Moment hierarchy for the spin-1/2 XY model on the stacked honeycomb lattice, J = (1, 0.6)

Spins 1/2 with Pauli matrices X, Y, Z sit on the infinite stacked honeycomb lattice (identical layers directly above each other). Its 3D cell has two sites (A1, A2), and A2(−1,0,0) is A2 shifted by (−1,0,0) cells. Each cell's five bonds form two symmetry classes:
class 1, J₁ = 1: A1–A2, A1–A2(−1,0,0), A1–A2(0,−1,0) (in a layer, making sheets)
class 2, J₂ = 0.6: A1–A1(0,0,1), A2–A2(0,0,1) (between layers, making chains)
H = Σ J (XᵢXⱼ + YᵢYⱼ) counts each bond once. Bound the ground-state energy per site, e.

Bounds and proved ranges are rounded outwards (lower ends down, upper ends up). Gaps and percentages come from the printed numbers.

Let t₁, t₂ be the means of ⟨XX + YY⟩ over each class. Then e = 1.5 t₁ + 0.6 t₂. Averaged over spin rotations about z, a bond has ⟨XX⟩ = ⟨YY⟩ = t/2. Squares give a first bound. Products are symmetrized, so that anticommuting strings cancel, and a string outside H is bounded by ±1.
Call A1 site 0 and A2, A2(−1,0,0), A2(0,−1,0), A1(0,0,1), A1(0,0,−1) sites 1 to 5, with T₁ = X₀X₁+X₀X₂+X₀X₃+Y₀Y₁+Y₀Y₂+Y₀Y₃ and T₂ = X₀X₄+X₀X₅+Y₀Y₄+Y₀Y₅. For V = 6.5 + T₁ + 0.6 T₂,
  0 ≤ V² = 42.25 + 13T₁ + 7.8 T₂ + T₁² + 1.2 T₁T₂ + 0.36 T₂².
On average T₁ = 3t₁, T₂ = 2t₂, T₁² ≤ 24, T₁T₂ ≤ 12 and T₂² ≤ 12, so 39t₁ + 15.6 t₂ ≥ −84.97.
Multiplying by 1/26 gives e ≥ −3.2681.

Any state bounds e from above. These repeat a unit along the given cell vectors, perhaps with commuting or disjoint gates on top, so that interval arithmetic can evaluate them on the infinite lattice.
optimized unit | repeated by | e ≤
four unentangled spins | (1,0,0) (0,1,0) (0,0,2) | −2.1 + 10⁻⁶
four spins with 10 commuting gates exp(−iθSᶻSᶻ), one a bond, in local axes | (1,0,0) (0,1,0) (0,0,2) | −2.2365
one 16-site cluster | (2,−2,0) (1,1,0) (0,0,2) | −2.1921
one 16-site cluster joined by three 4-site and one 3-site gate | (2,−2,0) (1,1,0) (0,0,2) | −2.2362

The matrix ⟨P†Q⟩ over any list of operators is positive semidefinite in every state. A ground state averaged over symmetries keeps its energy, so entries can be equated under translations and 24 point operations, and many vanish or coincide by spin symmetries and time reversal. Optimizing over the remaining entries, or moments, is a semidefinite program, whose dual certificate is verified in interval arithmetic. The list is centred on A1, with 1 included, and reach is the sum of an operator's sites' distances from the centre, in bonds. For example, with A1, A2, A1(0,0,1), A2(−1,0,0) as sites 0 to 3, the matrix's real part includes
P \ Q | X₀ | X₁ | X₂ | iZ₀Y₂ | iZ₀Y₃
X₀ | 1 | (1/2)t₁ | (1/2)t₂ | (1/2)t₂ | (1/2)t₁
X₁ | (1/2)t₁ | 1 | ⟨X₁X₂⟩ | 0 | 0
X₂ | (1/2)t₂ | ⟨X₁X₂⟩ | 1 | −⟨Z₀Z₂⟩ | 0
iZ₀Y₂ | (1/2)t₂ | 0 | −⟨Z₀Z₂⟩ | 1 | ⟨X₁X₂⟩
iZ₀Y₃ | (1/2)t₁ | 0 | 0 | ⟨X₁X₂⟩ | 1

rung | operators added (how many) | moments | e ≥ | relative gap to −2.2365 | uncertified t₁, t₂ | seconds
1 | X, Y, Z to reach 1 (18); H's own bond strings to reach 1 (10) | 10 | −2.9699 | 33% | −1.41, −1.41 | <0.1
2 | X, Y, Z to reach 3 (147); H's own bond strings to reach 3 (50) | 125 | −2.9699 | 33% | −1.41, −1.41 | 0.1
3 | other Pauli strings on bonds to reach 3 (175) | 295 | −2.3389 | 4.6% | −1.14, −1.04 | 0.3
4 | products of spins two steps apart to reach 2 (216) | 722 | −2.3079 | 3.2% | −1.13, −1.03 | 1
5 | three-spin products to reach 2 (270) | 853 | −2.3016 | 2.9% | −1.12, −1.03 | 3
6 | X, Y, Z to reach 4 (297); H's own bond strings to reach 5 (150); other Pauli strings on bonds to reach 5 (525); three-spin products to reach 3 (810) | 3335 | −2.2802 | 2.0% | −1.11, −1.02 | 43
Three-spin products live on connected triples.

Starting from rung 5's −2.3016, each group of operators is either dropped or extended by one shell, and the extensions' gains were used to choose rung 6:
operators | e ≥ if dropped | next reach (how many) | moments | e ≥ if extended
X, Y, Z | −2.3270 | 4 (297) | 1504 | −2.2921
H's own bond strings | −2.3019 | 5 (150) | 1190 | −2.3014
other Pauli strings on bonds | −2.3177 | 5 (525) | 1730 | −2.2899
products of spins two steps apart | −2.3194 | not run | – | –
three-spin products | −2.3079 | 3 (810) | 1232 | −2.2977
Dropping X, Y, Z costs most, 0.0254 or 39% of that rung's gap. Of the extensions that were run, that of other Pauli strings on bonds gains most, 0.0117 or 18% of that rung's gap.

Rung 6 raises the −3.2681 worked out above to −2.2802, with a separate certificate that isn't printed. So −2.2802 ≤ e ≤ −2.2365, which is 0.1365 to 0.1802 below the unentangled state's −2.1. Quantum Monte Carlo on 864 sites at temperature 1/10 gives an uncertified −2.2563 ± 0.0008, 55% of the way from the lower bound to the upper. Minimizing and maximizing a mean under rung 5 and e ≤ −2.2365 bounds it too.
symmetry-averaged mean | rung 6, uncertified | best trial state | proved range
t₁ | −1.113 | −1.089 | −1.166 to −1.025
t₂ | −1.019 | −1.006 | −1.165 to −0.814
XX on A1–A2(0,0,1) (2 steps) | 0.471 | not run | 0.381 to 0.524
XX on A1–A1(1,0,0) (2 steps) | 0.470 | not run | 0.385 to 0.526
XX on A1–A2(1,−1,0) (3 steps) | −0.462 | not run | −0.560 to −0.309
XX on A1–A1(1,0,1) (3 steps) | −0.459 | not run | −0.528 to −0.354
XX on A1–A2(1,−1,1) (4 steps) | 0.458 | not run | not run

At other values of J₂, rung 5 and a state with commuting gates, its repeating unit and angles chosen afresh for each row, give these bounds, beside the rung's uncertified means:
J₂ | e ≥ | e ≤ | relative gap | t₁ | t₂ | XX on A1–A2(0,0,1)
0 | −1.7719 | −1.6723 | 6.0% | −1.18 | 0.00 | 0.00
0.2 | −1.9136 | −1.8502 | 3.4% | −1.16 | −0.89 | 0.44
0.4 | −2.1009 | −2.0391 | 3.0% | −1.14 | −0.98 | 0.47
0.8 | −2.5112 | −2.4408 | 2.9% | −1.11 | −1.07 | 0.48
1 | −2.7272 | −2.6505 | 2.9% | −1.09 | −1.09 | 0.49
1.4 | −3.1738 | −3.0822 | 3.0% | −1.06 | −1.14 | 0.48